A ladder of bounds on the lowest ¹Σg⁺, ³Σu⁺ and ¹Σu⁺ levels of He₂H₂⁴⁺ (line with spacings R, 2R/3 and R, R = 1.5 bohr)

Two electrons move in the continuum around fixed nuclei: He(1), H(1), H(2) and He(2) lie on a line in that order, with spacings R, 2R/3 and R, where R = 1.5. In atomic units Ĥ = h₁ + h₂ + 1/r₁₂, with h = −∇²/2 − 2/r_He(1) − 1/r_H(1) − 1/r_H(2) − 2/r_He(2). Energies omit the nuclear repulsion, 1/1 + 2·2/1.5 + 2·2/2.5 + 4/4 ≈ 6.267. The point group is D∞h, of whose rotations about the z axis only multiples of 45° are used to sort the states. In each of the sectors ¹Σg⁺ (totally symmetric), ³Σu⁺ (transforming like z) and ¹Σu⁺, the levels are E₀ ≤ E₁ ≤ …, with each multiplet counted once. Enclose E₀.

Bounds are rounded outwards (lower ones and ρ down, upper ones up). Percentage gaps come from the printed numbers.

The simplest bound unites the centres. With the hydrogen-like g_A = −∇²/2 − 6/r_A, h = (1/3)g_He(1) + (1/6)g_H(1) + (1/6)g_H(2) + (1/3)g_He(2), so dropping the repulsion and filling each g's shells gives at least −36 for singlets (1s²) and −22.5 for triplets (1s 2s). The states of h below −1.11 are counted by the eigenvalues above 1 of its Birman–Schwinger kernel. Expanding that in 1540 Sturmians, with a bound on the rest, shows that eigenvalue number 18 is at most 0.967, so there are only 17: 4×σg + 3×σu + 3×πu + πg + δg. Gaussian orbitals |i⟩ approximate those, and 2×σu + πg + 2×σg + πu more allow for correlation. Bounds on their residuals prove h ≥ Σ eᵢ|i⟩⟨i| − 1.11(1 − P), where P projects on all 25. These are the main ones used below, with their radius about the centre of charge, their mean inverse distance from each kind of centre (which shows where they sit) and their e:

orbital | √⟨r²⟩ | ⟨1/r_He(1)⟩ | ⟨1/r_H(1)⟩ | e
1σg | 1.68 | 0.88 | 0.87 | −3.790
1σu | 2.00 | 1.11 | 0.61 | −3.623
2σg | 1.67 | 0.83 | 1.00 | −3.061
2σu | 1.9 | 0.66 | 0.87 | −1.972
3σg | 2.7 | 0.39 | 0.50 | −1.694

¹Σg⁺ has 6·7/2 (σg⊗σg) + 5·6/2 (σu⊗σu) + 4·5/2 (πu⊗πu) + 2·3/2 (πg⊗πg) + 1·2/2 (δg⊗δg) = 50 configurations. ³Σu⁺ has 6·5 (σg⊗σu) + 4·2 (πu⊗πg) = 38 configurations. ¹Σu⁺ has 6·5 (σg⊗σu) + 4·2 (πu⊗πg) = 38 configurations. Without repulsion a configuration has its bare energy, the sum of its e. A state with an electron outside P is only known to lie above −3.790 − 1.11 = −4.900, a ceiling on every bound from these orbitals. Bazley's projection restores part of the repulsion: by Cauchy–Schwarz, 1/r₁₂ is at least the operator that is (Q r₁₂ Q)⁻¹ on a set Q of configurations and 0 elsewhere, so that replacement lowers every level.

Alone in Q, a configuration is lifted by 1/⟨r₁₂⟩, which is less than its true ⟨1/r₁₂⟩, while the others stay at their bare energies. The lowest few are:

sector | configuration | bare | ⟨r₁₂⟩ | bare + 1/⟨r₁₂⟩ | ⟨1/r₁₂⟩
¹Σg⁺ | (1σg)² | −3.790 − 3.790 = −7.580 | 2.102 | −7.10 | 0.703
¹Σg⁺ | (1σu)² | −3.623 − 3.623 = −7.246 | 2.418 | −6.83 | 0.759
¹Σg⁺ | 1σg 2σg | −3.790 − 3.061 = −6.851 | 1.930 | −6.33 | 0.888
¹Σg⁺ | (2σg)² | −3.061 − 3.061 = −6.122 | 2.065 | −5.64 | 0.732
³Σu⁺ | 1σg 1σu | −3.790 − 3.623 = −7.413 | 3.243 | −7.10 | 0.345
³Σu⁺ | 1σu 2σg | −3.623 − 3.061 = −6.684 | 2.769 | −6.32 | 0.456
³Σu⁺ | 1σg 2σu | −3.790 − 1.972 = −5.762 | 2.302 | −5.33 | 0.543
³Σu⁺ | 1σu 3σg | −3.623 − 1.694 = −5.317 | 3.153 | −5.00 | 0.370
¹Σu⁺ | 1σg 1σu | −3.790 − 3.623 = −7.413 | 1.349 | −6.67 | 1.03
¹Σu⁺ | 1σu 2σg | −3.623 − 3.061 = −6.684 | 1.848 | −6.14 | 0.831
¹Σu⁺ | 1σg 2σu | −3.790 − 1.972 = −5.762 | 2.208 | −5.31 | 0.730
¹Σu⁺ | 1σu 3σg | −3.623 − 1.694 = −5.317 | 3.142 | −5.00 | 0.397

With Q made of all configurations of the lowest orbitals (29 s in all), each sector's first two levels are bounded as follows:

orbitals | size of Q in ¹Σg⁺ | E₀ ≥ | E₁ ≥ | size of Q in ³Σu⁺ | E₀ ≥ | E₁ ≥ | size of Q in ¹Σu⁺ | E₀ ≥ | E₁ ≥
1 | 1 | −7.246 | −7.105 | 0 | −7.413 | −6.684 | 0 | −7.413 | −6.684
2 | 2 | −7.134 | −6.851 | 1 | −7.105 | −6.684 | 1 | −6.684 | −6.672
3 | 4 | −7.125 | −6.614 | 2 | −7.092 | −6.281 | 2 | −6.674 | −6.020
5 | 5 | −7.124 | −6.610 | 2 | −7.092 | −6.281 | 2 | −6.674 | −6.020
8 | 8 | −7.123 | −6.600 | 5 | −7.089 | −6.253 | 5 | −6.655 | −5.994
12 | 15 | −7.121 | −6.590 | 10 | −7.088 | −6.251 | 10 | −6.646 | −5.985
17 | 24 | −7.120 | −6.588 | 15 | −7.088 | −6.249 | 15 | −6.643 | −5.976
21 | 35 | −7.118 | −6.577 | 26 | −7.087 | −6.245 | 26 | −6.633 | −5.969
25 | 50 | −7.117 | −6.567 | 38 | −7.087 | −6.241 | 38 | −6.621 | −5.946

For a normalized ψ of K symmetrized correlated Gaussians, λ = ⟨Ĥ⟩ is an upper bound and r = (Ĥ − λ)ψ is the residual. If λ < ρ ≤ E₁, then (Ĥ − E₀)(Ĥ − ρ) ≥ 0, which gives Temple's E₀ ≥ λ − ‖r‖²/(ρ − λ). Even with half its kinetic energy, h is certified to stay above −6.9. So with T the electrons' kinetic energy and any s > 0, Ĥ + c ≥ (T + s)/2 for c = 13.8 + s/2. Dividing the product by Ĥ + c discounts the residual's short wavelengths, and gives the weighted bound E₀ ≥ λ − μ(ρ + c)/(ρ − λ) for a certified μ ≥ 2⟨r|(T + s)⁻¹|r⟩. Both norms are rounded up far enough to cover the rounding of λ.

¹Σg⁺ has ρ = −6.567, s = 2 and c = 14.8:

K | λ | ‖r‖² | μ | Temple's bound | weighted bound | seconds
4 | −7.019 | 6.94 | 0.183 | −22.4 | −10.353 | 0.3
8 | −7.085 | 3.44 | 0.0498 | −13.73 | −7.877 | 0.5
16 | −7.105 | 2.45 | 0.0142 | −11.66 | −7.323 | 1.2
32 | −7.1107 | 1.23 | 0.00234 | −9.38 | −7.1462 | 3.0
64 | −7.11157 | 0.514 | 0.000247 | −8.056 | −7.11531 | 7.6
128 | −7.111657 | 0.163 | 1.91×10⁻⁵ | −7.411 | −7.111946 | 23
256 | −7.1116640 | 0.0714 | 1.77×10⁻⁶ | −7.243 | −7.1116908 | 81

In the last row ρ − λ = 0.5446640, so the weighted bound subtracts 1.77×10⁻⁶·8.233/0.5446640 ≤ 0.0000268.

³Σu⁺ has ρ = −6.241, s = 2 and c = 14.8:

K | λ | ‖r‖² | μ | Temple's bound | weighted bound | seconds
4 | −7.014 | 5.52 | 0.115 | −14.16 | −8.288 | 0.3
8 | −7.066 | 3.42 | 0.0343 | −11.22 | −7.422 | 0.6
16 | −7.0804 | 1.89 | 0.00843 | −9.34 | −7.1664 | 1.3
32 | −7.0833 | 0.976 | 0.00123 | −8.25 | −7.0958 | 2.8
64 | −7.08382 | 0.411 | 0.000114 | −7.572 | −7.08498 | 6.6
128 | −7.0838679 | 0.137 | 8.42×10⁻⁶ | −7.247 | −7.0839535 | 21
256 | −7.0838705 | 0.0644 | 1.12×10⁻⁶ | −7.1603 | −7.0838819 | 84

In the last row ρ − λ = 0.8428705, so the weighted bound subtracts 1.12×10⁻⁶·8.559/0.8428705 ≤ 0.0000114.

¹Σu⁺ has ρ = −5.946, s = 2 and c = 14.8:

K | λ | ‖r‖² | μ | Temple's bound | weighted bound | seconds
4 | −6.476 | 5.03 | 0.204 | −15.97 | −9.884 | 0.3
8 | −6.556 | 3.73 | 0.0701 | −12.68 | −7.574 | 0.5
16 | −6.579 | 2.12 | 0.0184 | −9.93 | −6.837 | 1.2
32 | −6.5859 | 1.27 | 0.00360 | −8.58 | −6.6358 | 2.8
64 | −6.58722 | 0.471 | 0.000415 | −7.322 | −6.59296 | 7.1
128 | −6.587369 | 0.165 | 3.18×10⁻⁵ | −6.845 | −6.587808 | 22
256 | −6.5873796 | 0.0677 | 3.43×10⁻⁶ | −6.693 | −6.5874270 | 83

In the last row ρ − λ = 0.6413796, so the weighted bound subtracts 3.43×10⁻⁶·8.854/0.6413796 ≤ 0.0000474.

Here are the lower bounds together. In brackets is each one's gap to the best upper bound, relative to the ionization energy (the ion's ground energy, from a separate trial function, less this level's upper bound: −3.789 + 7.111 = 3.322 for ¹Σg⁺, −3.789 + 7.083 = 3.294 for ³Σu⁺, −3.789 + 6.587 = 2.798 for ¹Σu⁺).

method | ¹Σg⁺ | ³Σu⁺ | ¹Σu⁺
united centres | −36 (870%) | −22.5 (468%) | −36 (1051%)
bare | −7.580 (14%) | −7.413 (10%) | −7.413 (30%)
Bazley, one configuration | −7.246 (4.0%) | −7.105 (0.64%) | −6.684 (3.5%)
Bazley, 25 orbitals | −7.117 (0.16%) | −7.087 (0.095%) | −6.621 (1.2%)
Temple | −7.243 (4.0%) | −7.1603 (2.3%) | −6.693 (3.8%)
weighted | −7.1116908 (0.00081%) | −7.0838819 (0.00035%) | −6.5874270 (0.0017%)
E₀ ∈ | [−7.1116908, −7.1116640] | [−7.0838819, −7.0838705] | [−6.5874270, −6.5873796]

³Σu⁺ − ¹Σg⁺ is in [0.0277821, 0.0278203], and the first row whose bound on ³Σu⁺ proves that order is "Bazley, one configuration". ¹Σu⁺ − ¹Σg⁺ is in [0.5242370, 0.5243112], and the first row whose bound on ¹Σu⁺ proves that order is "Bazley, one configuration". Adding at least 6.266 for the centres puts ¹Σg⁺ above −0.846, at least 3.154 above separated ground-state He⁺ + He⁺ + H⁺ + H⁺ (−2 − 2 = −4). Adding at least 6.266 for the centres puts ³Σu⁺ above −0.818, at least 3.182 above separated ground-state He⁺ + He⁺ + H⁺ + H⁺. The lowest triplet is ³Σu⁺, as the same methods give ³Σg⁺ ≥ −6.376, ³Πu ≥ −5.462, ³Πg ≥ −5.331 and at least −4.900 in every other sector. The last trial functions have these means, which are not bounds (Σ runs over the electrons, and equivalent centres are averaged):

state | kinetic energy | r₁₂ | 1/r₁₂ | Σ1/r_He(1) | Σ1/r_H(1)
¹Σg⁺ | 3.407 | 3.28 | 0.354 | 1.996 | 1.444
³Σu⁺ | 3.623 | 3.47 | 0.313 | 2.073 | 1.365
¹Σu⁺ | 3.060 | 1.94 | 0.658 | 1.714 | 1.726